Two-dimensional C⁴⁺: a lower bound from the local energy, built term by term

Electrons 1 and 2 move in the xy plane around a fixed nucleus of charge 6. Their distances from it are a and b, and from each other u, and ∇ acts on the coordinates of both. E is the ground-state energy. In units of 1/6 bohr and 36 hartree
  H = −∇²/2 + V, with V = −1/a − 1/b + 1/(6u).
A large variational calculation gives E ≈ −3.62468 (computed), and the continuum starts at −2. The task is to prove a lower bound without a basis set.

The configurations are |a − b| ≤ u ≤ a + b. The cosines of the triangle's angles at 1, 2 and the nucleus are c₁ = (a² + u² − b²)/(2au), c₂ = (b² + u² − a²)/(2bu) and c = (a² + b² − u²)/(2ab). The lowest state is unique and has no nodes, so it is a function of a, b and u that is symmetric in a and b. With Δ = ∇²,
  |∇a|² = 1, |∇b|² = 1, |∇u|² = 2, ∇a·∇b = 0, ∇a·∇u = c₁, ∇b·∇u = c₂, Δa = 1/a, Δb = 1/b, Δu = 2/u.

The local energy of φ = exp(−S) is
  W = Hφ/φ = V + ΔS/2 − |∇S|²/2.
For any state ψ of this form, integration by parts gives ⟨ψ|H − W|ψ⟩ = ∫|∇ψ − ψ∇φ/φ|²/2 ≥ 0, so E ≥ inf W (Barta's inequality). Here S must be finite inside the region. It may have cusps, but no kink across a surface, which would add a delta function to W. W is concave in the coefficients of S, so optimizing them is a convex problem with one constraint for each configuration, and only a few constraints are active. Adding a multiple of f to S changes W at the rate Δf/2 − ∇S·∇f. It can raise the best bound by at most its coefficient times the sum of these rates, weighted by the active constraints' Lagrange multipliers. Limits are for ε → 0⁺. Where W diverges, the constraint is that its leading coefficient is not negative, and the rates are those of that coefficient. The rates use the printed coefficients. Multipliers and optimized values are only computed. The multipliers add up to 1, apart from those where W diverges, and negligible ones are left out. “Proved” means that W ≥ the bound, with its denominators cleared, was verified rigorously for all configurations by Bernstein subdivision. Proved bounds are rounded down, and the gaps and their percentages come from the bounds and E as printed.

Start with S = α(a + b) + βu, for which
  W = (α − 2)/(2a) + (α − 2)/(2b) + (6β + 1)/(6u) − α² − β² − αβc₁ − αβc₂.
With β = 0 and α = 2, E ≥ −4 is proved, which leaves a gap of 0.38 to the computed E.
At the optimum, the active constraints are:
  (1) a = 1/ε + 0.5, b = 0.5, u = 1/ε (electron 1 far away, in line on the same side of the nucleus): W → −α² − β² + α − 2, multiplier 1
  (2) a = 0.5 + ε, b = ε, u = 0.5 (electron 2 at the nucleus, in line on the same side of the nucleus): εW → α/2 − 1, multiplier 6
Constraint (1) lies on a = 1/ε + b, u = 1/ε, where
  W → (α − 2)/(2b) − (α + β)²/2 − (α − β)²/2.

Each new term comes from a scan of simple ones, with constants sized from the variational wave function. Every candidate in turn is added, with all the coefficients roughly optimized, and one is picked by how much of the gap it closes, with a penalty for a long Δf. The other candidates shown are sampled afterwards, favouring those that gain, but leaving out any that beat it or nearly tie. Pairs of the candidates shown are tried too, though some may be skipped. A pair is kept only if it looks clearly better than those tried that include the term picked and have no tiny coefficient. The search also tries dropping a term that it added earlier, or changing any constant in it. These tries are reported only when they are adopted.

Round 1. About 120 candidates are tried for a term γf, including these:
  f = ab/(a + b + u), Δf = (a⁴ − 2a³b + a³u − 2ab³ + b⁴ + b³u)/(abu(a + b + u)²).
  f = au/(a + b + u) + bu/(a + b + u), Δf = (2a³b − 2a³u + 4a²b² − 2a²bu + 2a²u² + 2ab³ − 2ab²u + au³ − 2b³u + 2b²u² + bu³)/(abu(a + b + u)²).
  f = ln(2 + a) + ln(2 + b), Δf = 1/(a(2 + a)) − 1/(2 + a)² + 1/(b(2 + b)) − 1/(2 + b)².
  f = (b − u)/(2 + a) + (a − u)/(2 + b), Δf = 1/(b(2 + a)) − 2/(u(2 + a)) − (b − u)/(a(2 + a)²) + 2c₁/(2 + a)² + 2(b − u)/(2 + a)³ + 1/(a(2 + b)) − 2/(u(2 + b)) − (a − u)/(b(2 + b)²) + 2c₂/(2 + b)² + 2(a − u)/(2 + b)³.
  f = u², Δf = 8. It makes ε²W → −4γ² at a = 1/ε + 0.5, b = 0.5, u = 1/ε, so γ = 0.
  f = b²/(0.5 + a + u) + a²/(0.5 + b + u).
  f = au/(a + u) + bu/(b + u).
The rates are left out, because not all their weighted sums are reliable.
With all the coefficients optimized again:
  f | best γ | bound
  ab/(a + b + u) | 0.17 | −3.84
  au/(a + b + u) + bu/(a + b + u) | no gain (meaning under about 1% of what is left to gain)
  ln(2 + a) + ln(2 + b) | 0.65 | −3.81
  (b − u)/(2 + a) + (a − u)/(2 + b) | no gain
  b²/(0.5 + a + u) + a²/(0.5 + b + u) | −0.10 | −3.82
  au/(a + u) + bu/(b + u) | 0.082 | −3.89
Keep ln(2 + a) + ln(2 + b), so that S = α(a + b) + βu + γ(ln(2 + a) + ln(2 + b)).
With γ = 0.7, β = −0.02 and α = 1.67, E ≥ −3.813 is proved, which leaves a gap of 0.19.
At the optimum, the active constraints are:
  (1) a = 1.084, b = 0.124, u = 0.96 (in line on the same side of the nucleus): multiplier 0.69
  (2) a = 0.45, b = 0.35, u = 0.8 (in line on opposite sides of the nucleus): multiplier 0.31
Constraint (1) lies on a = b + ℓ, u = ℓ for some ℓ, where
  W = (α − 2)/(2b) + (6β + 1)/(6ℓ) + γ/(2b(2 + b)) − γ/(2(2 + b)²) + γ/(2(2 + b + ℓ)(b + ℓ)) − γ/(2(2 + b + ℓ)²) + (α − 2)/(2(b + ℓ)) − (α + β + γ/(2 + b + ℓ))²/2 − (α − β + γ/(2 + b))²/2.

Round 2. About 120 candidates are tried for a term δf, including these:
  f = ab/(a + b + u).
  f = b²/(0.5 + a + u) + a²/(0.5 + b + u).
  f = b/(5 + a + u) + a/(5 + b + u), Δf = 1/(b(5 + a + u)) − b/(a(5 + a + u)²) − 2b/(u(5 + a + u)²) − 2c₂/(5 + a + u)² + 2b(3 + 2c₁)/(5 + a + u)³ + 1/(a(5 + b + u)) − a/(b(5 + b + u)²) − 2a/(u(5 + b + u)²) − 2c₁/(5 + b + u)² + 2a(3 + 2c₂)/(5 + b + u)³.
  f = ln(3 + u²), Δf = 24/(3 + u²)².
With all the coefficients optimized again:
  f | rates at (1), (2) | weighted sum | best δ | bound
  ab/(a + b + u) | 0.87, −0.40 | 0.48 | 0.17 | −3.751
  b²/(0.5 + a + u) + a²/(0.5 + b + u) | −2.7, 0.67 | −1.7 | −0.084 | −3.735
  b/(5 + a + u) + a/(5 + b + u) | −0.040, −0.18 | −0.083 | −0.58 | −3.783
  ln(3 + u²) | 0.85, −0.80 | 0.34 | 0.22 | −3.761
Keep b²/(0.5 + a + u) + a²/(0.5 + b + u), so that S = α(a + b) + βu + γ(ln(2 + a) + ln(2 + b)) + δ(b²/(0.5 + a + u) + a²/(0.5 + b + u)).
With δ = −0.08, γ = 0.13, β = −0.07 and α = 1.935, E ≥ −3.737 is proved, which leaves a gap of 0.11.
At the optimum, the active constraints are:
  (1) a = 0.7, b = 0.215, u = 0.636 (64° apart as seen from the nucleus): multiplier 0.97
  (2) a = 1/ε + 1, b = 1, u = 1/ε + 2 (electron 1 far away, in line on opposite sides of the nucleus): W → −α² − 2αβ − αγ/3 + αδ − β² − βγ/3 + βδ − γ²/18 + 2γδ/3 − 5δ²/2 + α/2 + γ/9 − δ/2 − 1, multiplier 0.03
  (3) a = ε + ε², b = ε², u = ε (both at the nucleus, in line on the same side of the nucleus): ε²W → α/2 + γ/4 − 1, multiplier 1.8
Constraint (2) lies on a = 1/ε + 0.5ℓ, b = 0.5ℓ, u = 1/ε + ℓ for some ℓ, where
  W → (α − δ − 2)/ℓ − (α + β + δ)²/2 + γ/(ℓ(2 + 0.5ℓ)) − γ/(2(2 + 0.5ℓ)²) − (α + β − 2δ + γ/(2 + 0.5ℓ))²/2.

Round 3. About 120 candidates are tried for a term ηf, including these:
  f = u²/(0.5 + a + b + u), Δf = 8/(0.5 + a + b + u) − u²/(a(0.5 + a + b + u)²) − u²/(b(0.5 + a + b + u)²) − 2u(5 + 2c₁ + 2c₂)/(0.5 + a + b + u)² + 4u²(2 + c₁ + c₂)/(0.5 + a + b + u)³.
  f = (b − u)³/(0.5 + a)² + (a − u)³/(0.5 + b)².
  f = abu/(2 + a + b + u)².
  f = abu/(0.5 + a + b + u)².
  f = u²/(0.3 + a + b), Δf = 8/(0.3 + a + b) − u²/(a(0.3 + a + b)²) − u²/(b(0.3 + a + b)²) − 4u(c₁ + c₂)/(0.3 + a + b)² + 4u²/(0.3 + a + b)³.
With all the coefficients optimized again:
  f | rates at (1), (2), (3) | weighted sum | best η | bound
  u²/(0.5 + a + b + u) | 0.54, −2.1, 0 | 0.46 | 0.16 | −3.674
  (b − u)³/(0.5 + a)² + (a − u)³/(0.5 + b)² | −2.1, 5.0, 0 | −1.9 | −0.015 | −3.712
  abu/(2 + a + b + u)² | −0.026, −0.39, 0 | −0.037 | −0.36 | −3.722
  abu/(0.5 + a + b + u)² | −0.12, −0.39, 0 | −0.13 | −0.48 | −3.705
  u²/(0.3 + a + b) | 1.8, −4.4, 0 | 1.6 | 0.038 | −3.687
Keep u²/(0.5 + a + b + u), so that S = α(a + b) + βu + γ(ln(2 + a) + ln(2 + b)) + δ(b²/(0.5 + a + u) + a²/(0.5 + b + u)) + ηu²/(0.5 + a + b + u).
With η = 0.157, δ = −0.08, γ = 0.14, β = −0.1664 and α = 1.936, E ≥ −3.676 is proved, which leaves a gap of 0.051.
At the optimum, the active constraints are:
  (1) a = 0.768, b = 0.168, u = 0.757 (80° apart as seen from the nucleus): multiplier 0.61
  (2) a = 0.46, b = 0.12, u = 0.34 (in line on the same side of the nucleus): multiplier 0.18
  (3) a = 0.93, b = 0.13, u = 1.06 (in line on opposite sides of the nucleus): multiplier 0.14
  (4) a = 1/ε + 0.65, b = 0.65, u = 1/ε + 1.3 (electron 1 far away, in line on opposite sides of the nucleus): multiplier 0.07
  (5) a = ε + ε², b = ε, u = ε² (both at the nucleus, in line on the same side of the nucleus): ε²W → β + 1/6, multiplier 0.38

Round 4. About 120 candidates are tried for a term ζf, including these:
  f = u²/(3 + a + b), Δf = 8/(3 + a + b) − u²/(a(3 + a + b)²) − u²/(b(3 + a + b)²) − 4u(c₁ + c₂)/(3 + a + b)² + 4u²/(3 + a + b)³.
  f = u/(0.3 + a + b), Δf = 2/(u(0.3 + a + b)) − 2(c₁ + c₂)/(0.3 + a + b)² − u/(a(0.3 + a + b)²) − u/(b(0.3 + a + b)²) + 4u/(0.3 + a + b)³.
  f = au/(1 + a + u)² + bu/(1 + b + u)².
  f = au/(a + b + u) + bu/(a + b + u).
  f = b(a − u)/(0.5 + a + u) + a(b − u)/(0.5 + b + u).
With all the coefficients optimized again:
  f | rates at (1), (2), (3), (4), (5) | weighted sum | best ζ | bound
  u²/(3 + a + b) | 0.24, 1.2, −1.3, −4.6, 0 | −0.14 | no gain
  u/(0.3 + a + b) | −0.18, 4.0, −2.7, 0, 3.3 | 1.5 | 0.0079 | −3.668
  au/(1 + a + u)² + bu/(1 + b + u)² | −0.24, −0.075, −0.027, 0, 0 | −0.16 | −0.16 | −3.662
  au/(a + b + u) + bu/(a + b + u) | −0.49, 0.29, −0.56, −1.7, 1 | −0.064 | no gain
  b(a − u)/(0.5 + a + u) + a(b − u)/(0.5 + b + u) | 0.86, 0.56, 1.8, −0.82, 0 | 0.82 | 0.014 | −3.667
Keep au/(1 + a + u)² + bu/(1 + b + u)², so that S = α(a + b) + βu + γ(ln(2 + a) + ln(2 + b)) + δ(b²/(0.5 + a + u) + a²/(0.5 + b + u)) + ηu²/(0.5 + a + b + u) + ζ(au/(1 + a + u)² + bu/(1 + b + u)²).
With ζ = −0.2, η = 0.086, δ = −0.09, γ = 0.3, β = −0.12 and α = 1.886, E ≥ −3.663 is proved, which leaves a gap of 0.038.

So far, S = 1.886(a + b) − 0.12u + 0.3(ln(2 + a) + ln(2 + b)) − 0.09(b²/(0.5 + a + u) + a²/(0.5 + b + u)) + 0.086u²/(0.5 + a + b + u) − 0.2(au/(1 + a + u)² + bu/(1 + b + u)²)
gives E ≥ −3.663. The gap is 10% of the first one, and 2.4% of the binding energy. Optimized, all the terms give −3.662, and leaving out one that was added earlier would give:
  without ln(2 + a) + ln(2 + b): −3.749
  without b²/(0.5 + a + u) + a²/(0.5 + b + u): −3.753
  without u²/(0.5 + a + b + u): −3.668

The search went further. Those steps are left out, as each gained little or was not proved, but they did lead to a better bound. The best one proved is E ≥ −3.658, which leaves a gap of 0.033, and comes from
  S = 1.898(a + b) − 0.146u + 0.21(ln(2 + a) + ln(2 + b)) − 0.074(b²/(0.5 + a + u) + a²/(0.5 + b + u)) + 0.13u²/(0.5 + a + b + u) − 0.1(au/(1 + a + u)² + bu/(1 + b + u)²) + 0.07ab/(0.5 + a + b + u).